Testing the harmonic approximation for a cosh-type well on the line

(a) A particle on the line has H = −d²/dx² + V with V = (1/4) cosh⁴x (ħ²/2m = 1). E₀ is its lowest energy. Let C be the estimate of E₀ from the harmonic approximation at the minimum of V. Prove or refute the claim E₀ ≥ C.
(b) As in (a), with V = (1/2) cosh⁴x.
(c) As in (a), with V = 9 cosh⁴x.

Bounds are rounded outwards (lower ones down, upper ones up), and in the proof C is rounded towards E₀. Gaps and percentages come from the rounded numbers as printed.

(a) The ground state has no node, so work among even states. Put y = sech²x ∈ (0, 1], so that y′ = −2y tanh x, tanh²x = 1 − y and V = 1/(4y²).

V is least at x = 0, where V ≈ 1/4 + (1/2)x², a 1-dimensional oscillator. So C = 1/4 + √(1/2) = 1/4 + √2/2 < 0.958.

For real W(x), integrating ‖ψ′ + Wψ‖² by parts gives H = A†A + U, with A = d/dx + W and U = V + W′ − W². As A†A ≥ 0, E₀ ≥ inf U, and a number lies under U if the difference can be written with no negative term. With W = (a/y + b) tanh x, U = (1/4 − a²)/y² + (a² − 2ab + 2a)/y + 2ab − b² − a + (b² + b)y, and inf U is largest near a = 0.500 and b = 0.663. For W = (1/(2y) + 3/4) tanh x,
  W′ = 1/y − 1/2 + 3y/4 and W² = 1/(4y²) + 1/(2y) − 3/16 − 9y/16
  U = 1/(2y) − 5/16 + 21y/16
  y(U − 103/80) = 1/2 − 8y/5 + 21y²/16 = (32/25)(y − 5/8)² + 13y²/400 ≥ 0
so E₀ ≥ 103/80 > 1.287. That exceeds C, so the claim is true here.

Upper bound. The mean energy of any trial state is at least E₀. The state ψ = (sech x)^a has ⟨yⁿ⁺¹⟩/⟨yⁿ⟩ = 2(a + n)/(2a + 2n + 1), and kinetic energy a²/(2a + 1). So ⟨H⟩ = a²/(2a + 1) + (2a − 1)(2a − 3)/(16(a − 1)(a − 2)), which has a minimum near a = 2.64, and a = 3 gives E₀ ≤ 9/7 + 15/32 = 393/224 < 1.755.

A more flexible state does better. Take ψ = (1 − y/2)φ with φ = sech³x, so that ψ′/φ = (5y/2 − 3) tanh x. Averaging over the normalized φ², ⟨yⁿ⁺¹⟩/⟨yⁿ⟩ = 2(n + 3)/(2n + 7), so ⟨1/y²⟩ = 15/8, ⟨1/y⟩ = 5/4, ⟨y⟩ = 6/7, ⟨y²⟩ = 16/21 and ⟨y³⟩ = 160/231. Then
  norm = ⟨1 − y + y²/4⟩ = 1 − 6/7 + 4/21 = 1/3
  kinetic = ⟨9 − 24y + 85y²/4 − 25y³/4⟩ = 9 − 144/7 + 340/21 − 1000/231 = 67/231
  potential = ⟨1/(4y²) − 1/(4y) + 1/16⟩ = 15/32 − 5/16 + 1/16 = 7/32
and E₀ ≤ (67/231 + 7/32)/(1/3) = 3761/2464 < 1.527.

So 1.287 ≤ E₀ ≤ 1.527, a gap of 20% of the zero-point energy (1.19). Numerically (uncertified) E₀ ≈ 1.4393. On the same scale the lower bound misses it by 13%, and the upper bounds 1.755 and 1.527 by 27% and 7.4%. C ≈ 0.9571 lies below the numerical E₀ by 41% of that scale.

(b) Put y = sech²x ∈ (0, 1], so that y′ = −2y tanh x, tanh²x = 1 − y and V = 1/(2y²).

V is least at x = 0, where V ≈ 1/2 + x², a 1-dimensional oscillator. So C = 1/2 + 1 = 3/2 = 1.5.

With W = (a/y + b) tanh x, U = (1/2 − a²)/y² + (a² − 2ab + 2a)/y + 2ab − b² − a + (b² + b)y, and inf U is largest near a = 0.707 and b = 0.775. For W = (2/(3y) + 5/6) tanh x,
  W′ = 4/(3y) − 2/3 + 5y/6 and W² = 4/(9y²) + 2/(3y) − 5/12 − 25y/36
  U = 1/(18y²) + 2/(3y) − 1/4 + 55y/36
  y²(U − 37/20) = 1/18 + 2y/3 − 21y²/10 + 55y³/36 = (55/36)y(y − 189/275)² + (1/18 − 907y/16500) ≥ 0
so E₀ ≥ 37/20 = 1.85. That exceeds C, so the claim is true here.

Upper bound. The state ψ = (sech x)^a has ⟨yⁿ⁺¹⟩/⟨yⁿ⟩ = 2(a + n)/(2a + 2n + 1), and kinetic energy a²/(2a + 1). So ⟨H⟩ = a²/(2a + 1) + (2a − 1)(2a − 3)/(8(a − 1)(a − 2)), which has a minimum near a = 2.91, and a = 3 gives E₀ ≤ 9/7 + 15/16 = 249/112 < 2.224.

A more flexible state does better. Take ψ = (1 − 2y/3)φ with φ = sech⁴x, so that ψ′/φ = (4y − 4) tanh x. Averaging over the normalized φ², ⟨yⁿ⁺¹⟩/⟨yⁿ⟩ = 2(n + 4)/(2n + 9), so ⟨1/y²⟩ = 35/24, ⟨1/y⟩ = 7/6, ⟨y⟩ = 8/9, ⟨y²⟩ = 80/99 and ⟨y³⟩ = 320/429. Then
  norm = ⟨1 − 4y/3 + 4y²/9⟩ = 1 − 32/27 + 320/891 = 155/891
  kinetic = ⟨16 − 48y + 48y² − 16y³⟩ = 16 − 128/3 + 1280/33 − 5120/429 = 80/429
  potential = ⟨1/(2y²) − 2/(3y) + 2/9⟩ = 35/48 − 7/9 + 2/9 = 25/144
and E₀ ≤ (80/429 + 25/144)/(155/891) = 13347/6448 < 2.070.

So 1.850 ≤ E₀ ≤ 2.070, a gap of 15% of the zero-point energy (1.51). Numerically (uncertified) E₀ ≈ 2.0080. On the same scale the lower bound misses it by 10%, and the upper bounds 2.224 and 2.070 by 14% and 4.1%. C = 1.5 lies below the numerical E₀ by 34% of that scale.

(c) Put y = sech²x ∈ (0, 1], so that y′ = −2y tanh x, tanh²x = 1 − y and V = 9/y².

V is least at x = 0, where V ≈ 9 + 18x², a 1-dimensional oscillator. So C = 9 + √18 = 9 + 3√2 < 13.243.

With W = (a/y + b) tanh x, U = (9 − a²)/y² + (a² − 2ab + 2a)/y + 2ab − b² − a + (b² + b)y, and inf U is largest near a = 3.00 and b = 1.80. For W = (3/y + 9/5) tanh x,
  W′ = 6/y − 3 + 9y/5 and W² = 9/y² + 9/(5y) − 189/25 − 81y/25
  U = 21/(5y) + 114/25 + 126y/25
  y(U − 344/25) = 21/5 − 46y/5 + 126y²/25 = (126/25)(y − 115/126)² + 1/630 ≥ 0
so E₀ ≥ 344/25 = 13.76. That exceeds C, so the claim is true here.

Upper bound. The state ψ = (sech x)^a has ⟨yⁿ⁺¹⟩/⟨yⁿ⟩ = 2(a + n)/(2a + 2n + 1), and kinetic energy a²/(2a + 1). So ⟨H⟩ = a²/(2a + 1) + 9(2a − 1)(2a − 3)/(4(a − 1)(a − 2)), which has a minimum near a = 6.06, and a = 6 gives E₀ ≤ 36/13 + 891/80 = 14463/1040 < 13.907.

A more flexible state does better. Take ψ = (1 − 2y/3)φ with φ = sech⁸x, so that ψ′/φ = (20y/3 − 8) tanh x. Averaging over the normalized φ², ⟨yⁿ⁺¹⟩/⟨yⁿ⟩ = 2(n + 8)/(2n + 17), so ⟨1/y²⟩ = 65/56, ⟨1/y⟩ = 15/14, ⟨y⟩ = 16/17, ⟨y²⟩ = 288/323 and ⟨y³⟩ = 1920/2261. Then
  norm = ⟨1 − 4y/3 + 4y²/9⟩ = 1 − 64/51 + 128/323 = 137/969
  kinetic = ⟨64 − 512y/3 + 1360y²/9 − 400y³/9⟩ = 64 − 8192/51 + 2560/19 − 256000/6783 = 832/2261
  potential = ⟨9/y² − 12/y + 4⟩ = 585/56 − 90/7 + 4 = 89/56
and E₀ ≤ (832/2261 + 89/56)/(137/969) = 106209/7672 < 13.844.

So 13.760 ≤ E₀ ≤ 13.844, a gap of 1.7% of the zero-point energy (4.83). Numerically (uncertified) E₀ ≈ 13.8271. On the same scale the lower bound misses it by 1.4%, and the upper bounds 13.907 and 13.844 by 1.7% and 0.35%. C ≈ 13.2426 lies below the numerical E₀ by 12% of that scale.